Weighted Anderson clusters for the spin-(1, ½, ½) Heisenberg comb with two-spin teeth

Each cell n ∈ ℤ has spins aₙ, bₙ and cₙ of lengths 1, ½ and ½ (ħ = 1), and

H = Σₙ [aₙ·aₙ₊₁ + aₙ·bₙ + 2 bₙ·cₙ].

Bound the ground-state energy per cell, e, by sharing each coupling among its copies in a finite cluster, equally and then optimally.

Gaps and percentage ranges come from the printed, rounded bounds, and the ranges are rounded outwards (lower ends down, upper ends up).

If the translates of K add up to H, then e is at least K's lowest level. All bounds are verified and rounded outwards. On the consecutive sites a₁, b₁, c₁, a₂ (written a₁…a₂), equal shares give

K = a₁·a₂ + a₁·b₁ + 2 b₁·c₁.

For total spin 0, with a₁ + b₁ of length ½ or 3/2, the matrix is [[−5/2, √2], [√2, −2]]. The sectors of K begin at −(9 + √33)/4 ≈ −3.6861 for total spin 0 (2 multiplets), −2.819 for 1 (4), −1 for 2 (3) and 2 for 3 (1). So e ≥ −3.687.

On a₁…b₂, equal shares give

K = a₁·a₂ + (1/2) (a₁·b₁ + a₂·b₂) + 2 b₁·c₁.

The sectors of K begin at −3.6883 for total spin ½ (6 multiplets), −2.507 for 3/2 (7), −0.490 for 5/2 (4) and 2 for 7/2 (1). So e ≥ −3.689.

The lowest multiplet has ⟨a₁·b₁⟩ = −0.20 and ⟨a₂·b₂⟩ = −0.56. To first order, moving part of a positive coupling to a copy with a higher mean raises the level. Optimizing and rounding gives

K = a₁·a₂ + 0.75 a₁·b₁ + 0.25 a₂·b₂ + 2 b₁·c₁.

The sectors of K begin at −3.6395 for total spin ½, −2.630 for 3/2, −0.723 for 5/2 and 2 for 7/2. So e ≥ −3.640.

Matrix-product states of bond dimension χ give e ≤ −2.707 (χ = 2), −3.020 (χ = 4), −3.053 (χ = 8), −3.076 (χ = 16) and −3.077 (χ = 32 to 48). For 10 of the 20 clusters tried, picked by their results, the table has the lower bound with equal shares, that level's total spin, and the bound with optimized shares. A gap is the distance to −3.077 as a fraction of |e| ≈ 3.077.

cluster | spins | states | equal shares | total spin | gap | optimized | gap | time
a₁…a₂ | 4 | 36 | −3.687 | 0 | 20% | −3.687 | 20% | 0.01 s
a₁…b₂ | 5 | 72 | −3.689 | ½ | 20% | −3.640 | 18% | 0.02 s
a₁…c₂ | 6 | 144 | −3.640 | 0 | 18% | −3.640 | 18% | 0.02 s
a₁…a₃ | 7 | 432 | −3.201 | 1 | 4.0% | −3.196 | 3.9% | 0.04 s
b₁…c₃ | 8 | 576 | −3.673 | 0 | 19% | −3.640 | 18% | 0.04 s
a₁…b₃ | 8 | 864 | −3.372 | ½ | 9.6% | −3.196 | 3.9% | 0.07 s
c₁…a₄ | 8 | 864 | −3.201 | degenerate | 4.0% | −3.196 | 3.9% | 0.07 s
a₁…c₃ | 9 | 1728 | −3.194 | 1 | 3.8% | −3.187 | 3.6% | 0.2 s
a₁…a₄ | 10 | 5184 | −3.233 | 0 | 5.1% | −3.183 | 3.4% | 0.3 s
a₁…b₄ | 11 | 10368 | −3.297 | ½ | 7.1% | −3.178 | 3.3% | 0.6 s

So −3.178 ≤ e ≤ −3.077. The lower bound comes from the row a₁…b₄, whose shares are listed below. The cluster b₁…c₃, which cuts a₁·a₂, a₁·b₁ on the left and a₃·a₄ on the right, leaves an optimized gap of 0.563, which is 4.7 times the 0.119 of c₁…a₄, which cuts a₁·a₂, b₁·c₁ on the left and a₄·a₅, a₄·b₄ on the right. On a₁…c₃ optimizing gains 0.007. With the rest kept equal, reweighting aₙ·aₙ₊₁ and aₙ·bₙ alone recovers 99% of the unrounded gain; bₙ·cₙ alone, 79% (separate gains need not add up).

On a₁…b₄, the rounded shares below, listed from left to right, prove e ≥ −3.178. At the optimum, some state of the lowest level gives all copies of a term one mean. The means are uncertified.

term | copies' means at equal shares | new shares | common mean at the optimum | trial state
aₙ·aₙ₊₁ | −1.58, −1.25, −1.49 | 0.28, 0.5, 0.22 | −1.441 | −1.340
aₙ·bₙ | −0.34, −0.26, −0.27, −0.89 | 0.14, 0.43, 0.4, 0.03 | −0.365 | −0.363
bₙ·cₙ | −0.70, −0.72, −0.71 | 0.31, 0.85, 0.84 | −0.686 | −0.687

The classical energy is −2, so fluctuations deepen it by 53.8 to 58.9%. Linear spin-wave theory gives −2.8531, above [−3.178, −3.077].

With coupling J on bₙ·cₙ, the cluster a₁…b₂ has these rounded best shares. The upper bounds use χ ≤ 16.

J | equal-share bound | shares of aₙ·bₙ | e ≥ | e ≤
0.5 | −2.650 | 0.6, 0.4 | −2.642 | −2.164
1 | −2.972 | 0.7, 0.3 | −2.948 | −2.423
3 | −4.425 | 0.75, 0.25 | −4.362 | −3.780
4 | −5.168 | 0.75, 0.25 | −5.095 | −4.503